Bounds on the spin states of a dimer of corner-sharing t₂g ions with two electrons

The cluster has six orbitals and two electrons, with model parameters in eV:
- ions A and B: orbitals xz, yz and xy at ε = 0, with xz raised by 0.3; U = 5, J = 0.8
Each atom has Σ εᵢnᵢ + U Σ nᵢ↑nᵢ↓, plus Kanamori's (U − 5J/2)nᵢnⱼ − 2J Sᵢ·Sⱼ + J(c†ᵢ↑c†ᵢ↓cⱼ↓cⱼ↑ + h.c.) for each pair of its orbitals. The hopping −t Σσ (c†ᵢσ cⱼσ + h.c.) has t = 0.5 for A(xz)–B(xz) and A(yz)–B(yz).

E(S) is this finite model's lowest energy with total spin S. Which spin is lowest, and how much of the Hilbert space does a proof need?

Bounds are rounded outwards (lower ones down, upper ones up, after a tiny safety margin that can shift even round values). Unless stated otherwise, differences and percentages come from the printed numbers.

Write n(s) for an atom with n electrons and spin s. The atomic multiplets used below are
- A and B: 0(0) at 0; 1(1/2) at 0 and 0.3; 2(1) at 2.6; 2(0) at 4.2, 4.564 and 6.836

Sort the states of spin S into classes by the multiplet on each atom, merging classes that differ by a symmetry of the bond pattern. If a state's parts have lengths xₖ, then ⟨H⟩ ≥ Σ fₖxₖ² − 2Σ τₖₗxₖxₗ, where fₖ is class k's atomic energy and τₖₗ, for l < k, is the norm of the hopping between two classes. So this comparison matrix's lowest eigenvalue bounds E(S) from below. H also conserves the parity of the electron count in each of {A(xz), B(xz)}, {A(yz), B(yz)}, A(xy) and B(xy), so each parity sector can have its own matrix, and E(S) is at least the least of their bounds. Numerically a lowest state lies in (even, even, even, even) for S = 0 and (even, odd, even, odd) for S = 1. There the matrix has five classes for S = 0 and two classes for S = 1.

class | A B | f | τ to earlier rows, S = 0 | τ to earlier rows, S = 1 | x² at the bound, S = 0 | true weight
1 | 1(1/2) 1(1/2) | 0 | – | – | 0.920 | 0.958
2 | 1(1/2) 1(1/2) | 0.6 | – | no such state | 0.034 | 0.001
3 | 2(1) 0(0) | 2.6 | no such state | 0.500 to 1 | – | –
4 | 2(0) 0(0) | 4.2 | 0.707 to 1 | no such state | 0.023 | 0.025
5 | 2(0) 0(0) | 4.564 | 0.477 to 1, 0.738 to 2 | no such state | 0.015 | 0.011
6 | 2(0) 0(0) | 6.836 | 0.522 to 1, 0.675 to 2 | no such state | 0.008 | 0.005

With their entries unrounded, the matrices' lowest eigenvalues are at least −0.2229 and −0.0929. Next, keep all states below a cut in f. Alone they give an upper bound. Keeping their coupling to the rest, whose own block is replaced by floors from its comparison matrix, gives a lower bound. For S = 0 the cuts keep 9, 9 and 19 of 21 states. The last row is a verified diagonalization, and the others took 0.05 s in all.

method | E(0) | E(1)
classes by charge alone | ≥ −0.226 | ≥ −0.341
classes by multiplet | ≥ −0.223 | ≥ −0.093
classes by multiplet and parity | ≥ −0.223 | ≥ −0.093
cut at 1 eV | [−0.202, 0.001] | [−0.093, 0.001]
cut at 3 eV | [−0.202, 0.001] | [−0.093, −0.092]
cut at 6 eV | [−0.202, −0.170] | [−0.093, −0.092]
all states | [−0.2011, −0.2010] | [−0.0929, −0.0928]

For S = 0 the multiplet bound in the sector shown misses the last row's upper end by 0.0219 eV, or 11% of |E(0)|, which measures the gain from hopping. Making the true state's couplings between classes all negative accounts for 100% of the unrounded slack; that part is interference around loops of classes. The ground state is a singlet, and the triplet is 108.1 to 108.3 meV higher. Given its upper bound, the rows down to classes by multiplet already exclude the other spin shown.

With every hopping scaled, the bound by multiplet and parity and a numerical eigenvector give these brackets.

factor | E(0) | E(1) | width/|E(0)|
0.25 | [−0.01312, −0.01301] | [−0.00600, −0.00599] | 0.85%
0.5 | [−0.0533, −0.0516] | [−0.02383, −0.02382] | 3.3%
1.5 | [−0.518, −0.433] | [−0.38495, −0.38494] | 20%
2 | [−0.916, −0.731] | [−0.78538, −0.78537] | 25%